Gap of an XYZ ferromagnet at its factorizing field on the cubic lattice

Spins ½ sit on the cubic lattice (each site has 6 neighbours). H sums a term h over the bonds: P + 3Q, where P projects on 2|↑↑⟩ − 3|↓↓⟩ and Q on the singlet. Bound the least nonzero level Δ in the limit of large tori.

All bounds are rounded outwards (lower ones down, upper ones up). The percentage width comes from the printed bounds.

In Pauli matrices, h = 1 − (51/52)XX′ − (27/52)YY′ − (1/2)ZZ′ − (5/52)(Z + Z′). The two uniform products of |↑⟩ ± (√6/3)|↓⟩ have zero energy, and overlap by 1/5 per site.

Upper bounds. Call one ground state's spin 0 and the orthogonal spin 1. Then h gives 01 the energy 51/26 and 11 the energy 1/13, with amplitude −27/26 for 01 ↔ 10 and −√6/13 for 01 ↔ 11. Waves of a few flips become orthogonal to both ground states on large tori. One flip spread evenly over all sites costs 6 × 12/13 = 72/13. The normalized uniform waves of one flip and two on bonds have the matrix [[72/13,−6√2/13], [−6√2/13,256/13]], whose lowest level gives Δ ≤ 5.51. Bloch waves of all configurations within 1 move of one flip (4 per cell, 0.04 s) give 5.51, and 99.8% of the best one's weight is on single flips. Allowing up to 4 moves gains nothing in the first 3 digits.

Lower bounds come from H² ≥ γH. In H², products of disjoint bonds are ≥ 0, and adjacent ones obey {h,h′} ≥ −c(h + h′), with c set by the worse parity sector of three spins:
on ↓↑↑, ↑↓↑, ↑↑↓, ↓↓↓: h + h′ = [[47,−39,0,−12], [−39,78,−39,0], [0,−39,47,−12], [−12,0,−12,36]]/26, {h,h′} = [[624,−1833,1665,−684], [−1833,3042,−1833,936], [1665,−1833,624,−684], [−684,936,−684,648]]/676, c = 0.8519 ≤ 0.852
Also h ≤ h² ≤ 3h. So each bond is left with γ = 1 − 10 × 0.852 ≈ −7.5, which proves nothing.

Knabe's argument squares the star of bonds at each site, which counts each adjacent pair once and each h² twice. The star of 6 has gap ≥ 1.314. Then each bond is left with γ = 1.314 + 1.314 − 3 ≈ −0.37, which proves nothing.
The squares of bonds have gap ≥ 1.587 (a root of 169x³ − 2366x² + 8062x − 7512). Square each instead, correct the count of h², and pay c for the adjacent pairs left over. Then each bond is left with γ = 4 × 1.587 − 9 − 2 × 0.852 ≈ −4.4, which proves nothing.

A semidefinite program instead splits H² − γH, sharing out its nearby products and each P and Q among clusters so that every cluster's operator is ≥ 0:
clusters added | shapes so far | unknown weights | Δ ≥ | seconds
three connected sites | 2 | 4 | fails (≈ −5.9) | 0.01
a site with its neighbours and all their mutual bonds | 3 | 8 | 1.27 | 0.08
loops of 4 sites | 4 | 12 | 3.19 | 0.1
all connected sets of 4 | 10 | 48 | 3.51 | 0.3
all connected sets of 5 | 33 | 297 | 4.98 | 1
two loops with a common bond, up to 7 sites | 35 | 325 | 5.33 | 0.9
Without the products of disjoint bonds, the last row would give 1.27.

So 5.33 ≤ Δ ≤ 5.51, a width of 3.3% of the upper bound.